Barta bounds for the odd (0,1) level of charges 2 and 1 in a plane at R = 5

An electron in ℝ² has H = −½Δ − 2/r_A − 1/r_B in atomic units, with A and B fixed 5 apart. With ξ = (r_A+r_B)/5 and η = (r_B−r_A)/5, the odd (0,1) state is y f(ξ)g(η), y being the coordinate across the axis, where f has no node and g has one node. We enclose its energy E without any integral.

Bounds are rounded outwards (lower ones down, upper ones up). Gaps come from the printed bounds.

For E = −(2/25)p², 2r_Ar_B(H−E) acts on fg as the sum of
X = −(ξ²−1)∂² − 3ξ∂ + p²(ξ²−1) − 15ξ and Y = −(1−η²)∂² + 3η∂ + p²(1−η²) − 5η.
X's lowest eigenvalue α and Y's second β grow with p and cancel at this level, so α + β ≥ 0 at some p proves E ≥ −(2/25)p². Barta's inequality, applied between the nodes, keeps them within the ranges of Xf/f and Yg/g for trial functions with the right numbers of nodes. These ratios have poles unless Xf and Yg vanish at the nodes.

From below, take p = 2.84, t = (ξ−1)/(ξ+1) in [0,1), and f = (ξ+1)^(1.15) e^(−2.84ξ)h(t). Then Xf/f has the term (5.68×2.65 − 15)ξ ≥ 0.052, and the rest is −8.257 − 1.8975t − [t(1−t)²h″ + (1.5 − 11.06t − 1.8t²)h′]/h. Put h = exp(∫v dt) with v = 0.16. That makes the rest
−8.497 − 0.1535t + 0.3392t² − 0.0256t³,
whose turning and end values are −8.4970 at t = 0, −8.5147 at 0.23 and −8.3369 at 1. Adding the ξ term's 0.052, α ≥ −8.463.
Put g = (η−0.63)exp(∫v dη) with v = ℓ + (η−0.63)(1.12 − 0.35η), where ℓ ≈ 1.5669 has the least degree that makes Yg vanish at 0.63. Then Yg/g = 8.0656 − 5η − 8.0656η² − (1−η²)(2.0823 + 1.6092η + 1.1940η² − 0.9384η³ + 0.1225η⁴) + 3η(0.8613 + 1.3405η − 0.35η²) − (−2.7343 − 3.8338η − 2.24η² + 0.7η³), the last bracket coming from differentiating the factor (η−0.63). That is
8.7176 − 0.1914η − 0.9158η² + 0.7975η³ + 1.0715η⁴ − 0.9384η⁵ + 0.1225η⁶,
whose turning and end values are 9.3281 at η = −1, 8.5448 at −0.64, 8.7269 at −0.09, 8.5162 at 0.63 and 8.6635 at 1. So β ≥ 8.516, α + β ≥ 0.053, and E ≥ −(2/25)(2.84)² ≥ −0.646. Here and below, coefficients are shown rounded, but each step and value uses the exact ones.

From above, take p = 2.77, and f = (ξ+1)^(1.2) e^(−2.77ξ)h(t). Then Xf/f has the term (5.54×2.7 − 15)ξ ≤ −0.042, and the rest is −8.448 − 2.04t − [t(1−t)²h″ + (1.5 − 10.68t − 1.9t²)h′]/h. Put h = exp(∫v dt) with v = 0.16. That makes the rest
−8.688 − 0.357t + 0.355t² − 0.026t³,
whose turning and end values are −8.688 at t = 0, −8.781 at 0.53 and −8.715 at 1. Adding the ξ term's −0.042, α ≤ −8.73.
Put g = (η−0.62)exp(∫v dη) with v = ℓ + (η−0.62)(1.08 − 0.22η), where ℓ ≈ 1.511 has the least degree that makes Yg vanish at 0.62. Then Yg/g = 7.673 − 5η − 7.673η² − (1−η²)(1.924 + 1.606η + 1.110η² − 0.535η³ + 0.048η⁴) + 3η(0.841 + 1.216η − 0.22η²) − (−2.713 − 3.461η − 2.16η² + 0.44η³)
= 8.462 − 0.621η − 1.049η² + 1.041η³ + 1.061η⁴ − 0.535η⁵ + 0.048η⁶,
whose turning and end values are 8.638 at η = −1, 8.370 at −0.75, 8.541 at −0.24, 8.032 at 0.64 and 8.407 at 1. So β ≤ 8.64, α + β ≤ −0.09, and E ≤ −(2/25)(2.77)² ≤ −0.613.

At p = 2.84, α's floor −8.463 becomes −10.11 without the coefficient 0.16. At p = 2.84, β's floor 8.516 becomes 7.04 with the node 0.63 at 0.58, 8.15 with the node 0.63 at 0.68, 3.85 without the coefficient 1.12 and 7.61 without the coefficient −0.35. Without (ξ+1)^(1.15), Xf/f would fall like −6.48ξ and give no bound.

Tuning p, the nodes and the polynomials in the two exponents, of the listed degrees in t and η, gives these bounds on E. It starts from a fit to the finite-difference results below. The slack is how far the floors lie under α and β at the true p.
degrees | lower | upper | gap/(−E) | slack under α, β | time
0, 1 | −1.27 | −0.52 | 118% | 2, 5 | 50 ms
0, 2 | −0.729 | −0.606 | 19% | 2, 0.4 | 70 ms
1, 3 | −0.640 | −0.624 | 2.5% | 0.003, 0.1 | 0.1 s
1, 4 | −0.6353 | −0.6288 | 1.0% | 0.003, 0.04 | 0.1 s
2, 5 | −0.63348 | −0.63271 | 0.12% | 0.0003, 0.008 | 0.1 s
3, 7 | −0.633050 | −0.633004 | 0.0073% | 1×10⁻⁶, 0.0004 | 0.1 s
4, 9 | −0.6330297 | −0.6330240 | 0.00090% | <10⁻⁶, 6×10⁻⁵ | 0.2 s

Finite differences, uncertified, give E ≈ −0.633027 and α = −β ≈ −8.572, with g vanishing at η ≈ 0.630.